Blume–Emery–Griffiths model on the fcc lattice, with J₁, J₃, K₁, h and D

The infinite fcc lattice consists of the integer points (x, y, z) with x + y + z even, with metric R² = x² + y² + z². Each site has a spin S = 0 or ±1, and H = Σ J SᵢSⱼ + Σ K Sᵢ²Sⱼ² + Σ D Sᵢ² − Σ h Sᵢ, counting each pair once, with couplings labelled by symmetry class.

class | R² | example | pairs per site
1 | 2 | (0,0,0) to (1,1,0) | 6
3 | 6 | (0,0,0) to (2,1,1) | 12

Bound the ground-state energy per site, E₀, for (J₁, J₃, K₁, h, D) = (−3, 1, 3, 15, 6), (3, −2, −3, 1, 12), (6, −3, 4, 65, 15), (3, 1, 2, 71, −2), (5, −2, 4, 25, 17), (−12, 11, 1, 167, −3) and (12, 13, 4, 95, 7).

With spatial averages M = ⟨S⟩, Q = ⟨S²⟩, C = ⟨SᵢSⱼ⟩ and X = ⟨Sᵢ²Sⱼ²⟩, the energy per site is E = 6J₁C₁ + 12J₃C₃ + 6K₁X₁ − hM + DQ. An inequality that holds in every state of a small cluster can be averaged over all the cluster's symmetry images. That makes it a linear constraint on these moments in any configuration, periodic or not. Below, a, b, c, … are the values on a cluster's sites, in order, and brackets give the classes of their pairs. Each step adds a constraint that the last optimum violates, and minimizes E again. The steps were picked from a wider search, with the final certificate known.

For (−3, 1, 3, 15, 6), E = −15M + 6Q − 18C₁ + 12C₃ + 18X₁. Term by term, E ≥ −45 at the moments (M, Q, C₁, C₃, X₁) = (1, 0, 1, −1, 0).
On the site a (0,0,0), the integer N = a has ⟨N⟩ = M and ⟨N²⟩ = Q, so N(N−1) ≥ 0 gives L₁ = −M + Q ≥ 0. It was −1 at the last optimum; now linear programming gives E ≥ −39 at (1, 1, 1, −1, 0).
On (0,0,0), (2,1,1) [in class 3], (a+b)(a+b−1) ≥ 0 gives L₂ = −M + Q + C₃ ≥ 0. It was −1; now E ≥ −27 at (1, 1, 1, 0, 0).
On the sites of L₂, (a+b−1)(a+b−2) ≥ 0 gives L₃ = 1 − 3M + Q + C₃ ≥ 0. It was −1; now E ≥ −51/2 at (1/2, 1, 1, −1/2, 0).
On (0,0,0), (1,1,0) [in class 1], −ab + a²b² ≥ 0 in all 3² states, so L₄ = −C₁ + X₁ ≥ 0. It was −1; now E ≥ −15/2 at (1/2, 1, 1, −1/2, 1).
On the sites of L₂, −a − b + ab ≥ −1 in all 3² states, so L₅ = 1 − 2M + C₃ ≥ 0. It was −1/2; now E ≥ −6 at (0, 1, 1, −1, 1).
On the equilateral triangle a (1,2,−1), b (0,0,0), c (2,1,1) [all pairs in class 3], (a+b+c)(a+b+c−1) ≥ 0 gives L₆ = −M + Q + 2C₃ ≥ 0. It was −1; now E ≥ −9/2 at (1/2, 1/2, 1, 0, 1).
On the sites of L₆, (a+b+c−1)(a+b+c−2) ≥ 0 gives L₇ = 2 − 9M + 3Q + 6C₃ ≥ 0. It was −1; now E ≥ −3 at (1/3, 1/3, 1, 0, 1).
The certificate is E + 3 = 18L₄ + (3/2)L₆ + (3/2)L₇, in which no term is negative. From above, a search of periodic cells suggests S = +1 where z ≡ 0 mod 3; otherwise S = 0 (3-site cell). Per cell SᵢSⱼ sums to 2 over 18 and 0 over 36 pairs, and the moments are (1/3, 1/3, 1/9, 0, 1/9), so E₀ = −3.
Relative to the ordering energy (a uniformly random configuration’s energy minus this one’s), 12 + 3 = 15, the gap went 280%, 240%, 160%, 150%, 30%, 20%, 10%, 0, and dropping one constraint reopens it to 120% (L₄), 10% (L₆) or 10% (L₇). The simpler choice of S = +1 where y ≡ 0 mod 2; otherwise S = 0 (2-site cell) has moments (1/2, 1/2, 1/6, 1/6, 1/6), so the certificate's nonzero term is L₆ = 1/3, and it lies (3/2)·(1/3) = 1/2 above the lower bound.

For (3, −2, −3, 1, 12), E = −M + 12Q + 18C₁ − 24C₃ − 18X₁. With L₁ to L₇, E ≥ −60 at (0, 0, −1, 1, 1).
On the sites of L₄, (a+b)(a+b+1) ≥ 0 gives L₈ = M + Q + C₁ ≥ 0. It was −1; now E ≥ −109/2 at (1/2, 1/2, −1, 1, 1).
On the sites of L₄, (a+b)(a+b−1) ≥ 0 gives L₉ = −M + Q + C₁ ≥ 0. It was −1; now E ≥ −48 at (0, 1, −1, 1, 1).
On (2,0,0), (1,1,0), (0,−1,1) [ab in class 1; ac, bc in 3], a² + b² + ab − ac − bc − a²b² ≥ 0 in all 3³ states, so L₁₀ = 2Q + C₁ − 2C₃ − X₁ ≥ 0. It was −2; now E ≥ −24 at (0, 1, −1, 0, 1).
On (0,0,0), (1,1,0), (1,0,1) [all pairs in class 1], 2a² + 2b² + 2c² + 3ab + 3ac + 3bc − a²b² − a²c² − b²c² ≥ 0 in all 3³ states, so L₁₁ = 2Q + 3C₁ − X₁ ≥ 0. It was −2; now E ≥ −62/3 at (2/3, 1, −1/3, 1/3, 1).
On the regular tetrahedron a (0,0,0), b (1,1,0), c (1,0,1), d (0,1,1) [all pairs in class 1], N = a+b+c+d has ⟨N⟩ = 4M and ⟨N²⟩ = 4Q + 12C₁, so N(N−1) ≥ 0 gives L₁₂ = −M + Q + 3C₁ ≥ 0. It was −2/3; now E ≥ −20 at (0, 1, −1/3, 1/3, 1).
The certificate is E + 20 = 12L₁₀ + L₁₁ + L₁₂ + 15(1 − Q) + 5(1 − X₁). Take S = −1 where 2x + z ≡ 0, 1 mod 4; otherwise S = +1 (4-site cell). Per cell SᵢSⱼ sums to −8 over 24 and 16 over 48 pairs, which matches the optimum, so E₀ = −20.
Relative to the ordering energy, 20, the gap went 200%, 173%, 140%, 20%, 3.3%, 0, and dropping one constraint reopens it to 83% (L₁₀), 2.5% (L₁₁) or 3.3% (L₁₂). For general couplings the multipliers are −6J₃ on L₁₀, 2J₁ + 2J₃ − h on L₁₁, h on L₁₂, 4J₁ − 8J₃ − h − D on (1 − Q) and 4J₃ + h − 2J₁ − 6K₁ on (1 − X₁). Varying K₁ alone, the proof holds for K₁ ≤ −13/6.

For (6, −3, 4, 65, 15), E = −65M + 15Q + 36C₁ − 36C₃ + 24X₁. With L₁ to L₁₂, E ≥ −86 at (1, 1, 0, 1, 0).
On the sites of L₄, (a+b−1)(a+b−2) ≥ 0 gives L₁₃ = 1 − 3M + Q + C₁ ≥ 0. It was −1; now E ≥ −193/3 at (2/3, 1, 0, 1, 0).
On the sites of L₄, −a² − b² + a²b² ≥ −1 in all 3² states, so L₁₄ = 1 − 2Q + X₁ ≥ 0. It was −1; now E ≥ −43 at (1/2, 1/2, 0, 1/2, 0).
On the tetrahedron a (0,−1,−1), b (2,0,0), c (1,1,0), d (1,0,1) [bc, bd, cd in 1; ab, ac, ad in 3], N = b+c+d−a has ⟨N⟩ = 2M and ⟨N²⟩ = 4Q + 6C₁ − 6C₃, so (N−1)(N−2) ≥ 0 gives L₁₅ = 1 − 3M + 2Q + 3C₁ − 3C₃ ≥ 0. It was −1; now E ≥ −31 at (1/2, 1/2, 0, 1/6, 0).
On the sites of L₁₂, N = a+b+c+d has ⟨N⟩ = 4M and ⟨N²⟩ = 4Q + 12C₁, so (N−2)(N−3) ≥ 0 gives L₁₆ = 3 − 10M + 2Q + 6C₁ ≥ 0. It was −1; now E ≥ −57/2 at (3/4, 3/4, 1/2, 7/12, 1/2).
The certificate is E + 57/2 = 4L₁ + 15L₄ + 9L₁₄ + 12L₁₅ + (5/2)L₁₆. Take S = 0 where 2x + z ≡ 0 mod 4; otherwise S = +1 (4-site cell). Per cell SᵢSⱼ sums to 12 over 24 and 28 over 48 pairs, which matches the optimum, so E₀ = −57/2.
Relative to the ordering energy, 62/3 + 57/2 = 295/6, the gap went 117%, 73%, 29%, 5.1%, 0, and dropping one constraint reopens it to 5.1% (L₄), 14% (L₁₄), 16% (L₁₅) or 5.1% (L₁₆). Dropping just L₁ costs nothing. As Q = 3/4 − (5/2)L₁ + (3/2)L₄ − (3/2)L₁₄ + (1/4)L₁₆, any configuration within ε of E₀ has 3/4 − (5/8)ε ≤ Q ≤ 3/4 + (1/10)ε.

For (3, 1, 2, 71, −2), E = −71M − 2Q + 18C₁ + 12C₃ + 12X₁. With L₁ to L₁₆, E ≥ −135/4 at (3/4, 3/4, 1/2, 1/2, 1/2).
The certificate is E + 135/4 = 5L₄ + 12L₅ + (13/2)L₁₃ + 7L₁₄ + (11/4)L₁₆. Take S = 0 at (0,0,0); otherwise S = +1, with periods (2,0,0), (0,2,0), (0,0,2) (4-site cell). Per cell SᵢSⱼ sums to 12 over 24 and 24 over 48 pairs, which matches the optimum, so E₀ = −135/4.
Relative to the ordering energy, 4 + 135/4 = 151/4, dropping one constraint reopens the gap to 0.22% (L₁₃), 9.9% (L₁₄) or 3.2% (L₁₆). Dropping just L₄ or L₅ costs nothing. As M = 3/4 + (1/3)L₄ − (7/6)L₁₃ − (1/3)L₁₄ + (1/4)L₁₆, any configuration within ε of E₀ has 3/4 − (7/39)ε ≤ M ≤ 3/4 + (1/11)ε.

For (5, −2, 4, 25, 17), E = −25M + 17Q + 30C₁ − 24C₃ + 24X₁. With L₁ to L₁₆, E ≥ −42/5 at (1/10, 1/2, −2/15, 13/30, 0).
On the sites of L₄, ab + a²b² ≥ 0 in all 3² states, so L₁₇ = C₁ + X₁ ≥ 0. It was −2/15; now E ≥ −8 at (3/8, 3/8, 0, 5/24, 0).
On the sites of L₁₅, N = b+c+d−a has ⟨N⟩ = 2M and ⟨N²⟩ = 4Q + 6C₁ − 6C₃, so N(N−1) ≥ 0 gives L₁₈ = −M + 2Q + 3C₁ − 3C₃ ≥ 0. It was −1/4; now E ≥ −63/10 at (2/5, 1/2, 0, 1/5, 0).
On the regular tetrahedron a (0,0,0), b (1,1,0), c (1,0,1), d (0,1,1), add these lines, whose means follow the arrows:
  −(a + b + c + d) → −4M
  −(a² + b² + c² + d²) → −4Q
  ab + ac + ad + bc + bd + cd → 6C₁
  a²b² + a²c² + a²d² + b²c² + b²d² + c²d² → 6X₁
Over 3⁴ states the least sum is −2, so L₁₉ = 1 − 2M − 2Q + 3C₁ + 3X₁ ≥ 0. It was −4/5; now E ≥ −4 at (1/4, 1/4, 0, 1/12, 0).
The certificate is E + 4 = 9L₁ + 6L₄ + 8L₁₈ + 4L₁₉ + 6X₁. Take S = +1 where 2x + z ≡ 0 mod 4; otherwise S = 0 (4-site cell). Per cell SᵢSⱼ sums to 0 over 24 and 4 over 48 pairs, which matches the optimum, so E₀ = −4.
Relative to the ordering energy, 22 + 4 = 26, the gap went 17%, 15%, 8.8%, 0, and dropping one constraint reopens it to 0.96% (L₁), 7.7% (L₄), 15% (L₁₈) or 8.8% (L₁₉). The simpler choice of S = 0 everywhere has moments (0, 0, 0, 0, 0), so the certificate's nonzero term is L₁₉ = 1, and it lies 4·1 = 4 above the lower bound.

For (−12, 11, 1, 167, −3), E = −167M − 3Q − 72C₁ + 132C₃ + 6X₁. With L₁ to L₁₉, E ≥ −506/3 at (1/3, 1, 1, −1/3, 1).
On the centred triangle a (0,1,−1), b (−1,−1,0), c (0,0,0), d (1,0,1), add:
  2c − 2(a + b + d) → −4M
  3c² + a² + b² + d² → 6Q
  −2(ac + bc + cd) → −6C₁
  2(ab + ad + bd) → 6C₃
  −(a²c² + b²c² + c²d²) → −3X₁
Over 3⁴ states the least sum is −1, so L₂₀ = 1 − 4M + 6Q − 6C₁ + 6C₃ − 3X₁ ≥ 0. It was −16/3; now E ≥ −534/5 at (3/5, 11/15, 7/15, 1/5, 7/15).
On the centred hexagon a (0,1,−1), b (1,2,−1), c (0,0,0), d (1,1,0), e (2,2,0), f (1,0,1), g (2,1,1), add:
  2d − 2(a + b + c + e + f + g) → −10M
  −(a² + b² + c² + e² + f² + g²) → −6Q
  −(ab + ac + ad + bd + be + cd + cf + de + df + dg + eg + fg) → −12C₁
  2(ae + af + bc + bg + cg + ef) → 12C₃
  a²b² + a²c² + b²e² + c²f² + e²g² + f²g² → 6X₁
Over 3⁷ states the least sum is −10, so L₂₁ = 5 − 5M − 3Q − 6C₁ + 6C₃ + 3X₁ ≥ 0. It was −2/5; now E ≥ −106 at (1/2, 5/6, 1/3, 0, 2/3).
The certificate is E + 106 = 54L₅ + L₇ + 30L₁₄ + 10L₂₀ + 2L₂₁. Take S = −1 where z ≡ 0 mod 3; otherwise S = +1 (3-site cell). Per cell SᵢSⱼ sums to 2 over 18 and −12 over 36 pairs, and the moments are (1/3, 1, 1/9, −1/3, 1), so −106 ≤ E₀ ≤ −314/3. The gap, 2·(2/3) = 4/3, comes from L₂₁ = 2/3. The search did not close it.
Relative to the ordering energy, 2/3 + 314/3 = 316/3, the gap went 61%, 2.0%, 1.3%, and dropping one constraint widens it to 12% (L₅), 1.6% (L₇), 4.4% (L₁₄), 14% (L₂₀) or 2.0% (L₂₁). The simpler choice of S = +1 everywhere has moments (1, 1, 1, 1, 1), so the certificate's nonzero term is L₇ = 2, and it lies 2 above the lower bound.

For (12, 13, 4, 95, 7), E = −95M + 7Q + 72C₁ + 156C₃ + 24X₁. With L₁ to L₂₁, E ≥ −71 at (0, 1, −1/3, −1/2, 1).
On the sites of L₆, ab + ac + bc ≥ −1 in all 3³ states, so L₂₂ = 1 + 3C₃ ≥ 0. It was −1/2; now E ≥ −206/3 at (1/3, 1, −2/9, −1/3, 1).
On the tetrahedron a (0,−1,−1), b (2,0,0), c (1,1,0), d (1,0,1), add:
  −3(a + b + c + d) → −12M
  2(b² + c² + d²) → 6Q
  3(bc + bd + cd) → 9C₁
  3(ab + ac + ad) → 9C₃
  −(b²c² + b²d² + c²d²) → −3X₁
Over 3⁴ states the least sum is −3, so L₂₃ = 1 − 4M + 2Q + 3C₁ + 3C₃ − X₁ ≥ 0. It was −1; now E ≥ −176/3 at (1/12, 3/4, −2/9, −1/3, 1/2).
On a (1,0,−1), b (0,1,−1), c (−1,−1,0), d (0,0,0), e (1,1,0), f (2,2,0), g (1,0,1), k (0,1,1), add:
  −2(a + b + c + d + e + f + g + k) → −16M
  2(c² + f²) − 2(d² + e²) → 0
  2(cd + de + ef) + ad + ae + bd + be + dg + dk + eg + ek → 14C₁
  4(ak + bg) + 2(ac + af + bc + bf + cg + ck + fg + fk) → 24C₃
  2d²e² + a²d² + a²e² + b²d² + b²e² + d²g² + d²k² + e²g² + e²k² − 2(c²d² + e²f²) → 6X₁
Over 3⁸ states the least sum is −8, so L₂₄ = 4 − 8M + 7C₁ + 12C₃ + 3X₁ ≥ 0. It was −13/18; now E ≥ −1754/33 at (2/11, 28/33, −1/11, −1/3, 23/33).
The certificate is E + 1754/33 = (101/11)L₆ + (80/11)L₁₄ + (302/33)L₂₂ + (68/11)L₂₃ + (84/11)L₂₄. Take S = 0 where 3x + z ≡ 0 mod 6; S = −1 for 2, 5; otherwise S = +1 (6-site cell). Per cell SᵢSⱼ sums to 0 over 36 and −24 over 72 pairs, and the moments are (1/6, 5/6, 0, −1/3, 2/3), so −1754/33 ≤ E₀ ≤ −46. The gap, (68/11)·(1/3) + (84/11)·(2/3) = 236/33, comes from L₂₃ = 1/3 and L₂₄ = 2/3. The search did not close it.
Relative to the ordering energy, 46/3 + 46 = 184/3, the gap went 41%, 37%, 21%, 12%, and dropping one constraint widens it to 13% (L₆), 14% (L₁₄), 22% (L₂₂), 16% (L₂₃) or 21% (L₂₄). The simpler choice of S = −1 where y ≡ 0 mod 2; otherwise S = +1 (2-site cell) has moments (0, 1, −1/3, −1/3, 1), so the certificate's nonzero terms are L₆ = 1/3 and L₂₄ = 2/3, and it lies (101/11)·(1/3) + (84/11)·(2/3) = 269/33 above the lower bound.

The searches whose results were kept took 1 s.